One hole at infinite repulsion on a graph of six sites and eight bonds

Five electrons, at most one to a site, move with the hopping T for each spin, whose one-particle matrix is also called T. For this Hamiltonian H, enclose the lowest eigenvalue E₀, and compare it with the fully polarized states, for
  (a) T = (3c₁†c₂ + c₁†c₃ + c₂†c₄ + 3c₃†c₄ + c₃†c₅ + c₃†c₆ + c₄†c₅ + c₄†c₆ + h.c.)
  (b) T = (c₁†c₂ + c₁†c₃ + c₂†c₄ + 3c₃†c₄ + c₃†c₅ + c₃†c₆ + c₄†c₅ + c₄†c₆ + h.c.)
  (c) T = (c₁†c₂ + c₁†c₃ + c₂†c₄ + c₃†c₄ + c₃†c₅ + c₃†c₆ + c₄†c₅ + c₄†c₆ + h.c.)
  (d) T = (3c₁†c₂ + 3c₁†c₃ + 3c₂†c₄ + c₃†c₄ + c₃†c₅ + c₃†c₆ + c₄†c₅ + c₄†c₆ + h.c.)

Bounds are rounded outwards (lower ones down, upper ones up). Percentages come from the rounded numbers as printed.

(a) Split a state by the hole's site. Each hop maps one part unitarily onto another, so by Cauchy–Schwarz the energy is at least that of one particle whose amplitudes are the parts' norms, with every hopping negative (Nagaoka). For a positive vector, the least ratio of image to vector bounds that matrix from below. The negative hoppings map (13, 13, 20, 20, 9, 9) to (−59, −59, −91, −91, −40, −40), so E₀ ≥ −4.55.

Among polarized electrons the hole moves with −T. Here −T already has only negative hoppings, so a polarized state is a ground state. The amplitudes (6, 6, 9, 9, 4, 4) go to (−27, −27, −41, −41, −18, −18), and ⟨H⟩ = −1206/266 = −603/133 ≤ −4.5338.

Hence −4.55 ≤ E₀ ≤ −4.5338, a gap of 0.36% of the trial energy's depth below the spectrum's mean (at 0). Numerically (uncertified) E₀ ≈ −4.5341, so the lower bound has 98% of the slack.

(b) The negative hoppings map (6, 6, 19, 19, 9, 9) to (−25, −25, −81, −81, −38, −38), so E₀ ≥ −81/19 ≥ −4.2632.

Here −T already has only negative hoppings, so a polarized state is a ground state. The amplitudes (2, 2, 6, 6, 3, 3) go to (−8, −8, −26, −26, −12, −12), and ⟨H⟩ = −416/98 = −208/49 ≤ −4.2448.

Hence −4.2632 ≤ E₀ ≤ −4.2448, a gap of 0.43% of the trial energy's depth below the spectrum's mean (at 0). Numerically E₀ ≈ −4.2491, so the lower bound has 77% of the slack.

(c) The negative hoppings map (12, 12, 23, 23, 16, 16) to (−35, −35, −67, −67, −46, −46), so E₀ ≥ −35/12 ≥ −2.9167.

Here −T already has only negative hoppings, so a polarized state is a ground state. The amplitudes (3, 3, 6, 6, 4, 4) go to (−9, −9, −17, −17, −12, −12), and ⟨H⟩ = −354/122 = −177/61 ≤ −2.9016.

Hence −2.9167 ≤ E₀ ≤ −2.9016, a gap of 0.52% of the trial energy's depth below the spectrum's mean (at 0). Numerically E₀ ≈ −2.9032, so the lower bound has 89% of the slack.

(d) The negative hoppings map (22, 22, 18, 18, 7, 7) to (−120, −120, −98, −98, −36, −36), so E₀ ≥ −60/11 ≥ −5.4546.

Here −T already has only negative hoppings, so a polarized state is a ground state. The amplitudes (6, 6, 5, 5, 2, 2) go to (−33, −33, −27, −27, −10, −10), and ⟨H⟩ = −706/130 = −353/65 ≤ −5.4307.

Hence −5.4546 ≤ E₀ ≤ −5.4307, a gap of 0.44% of the trial energy's depth below the spectrum's mean (at 0). Numerically E₀ ≈ −5.4339, so the lower bound has 87% of the slack.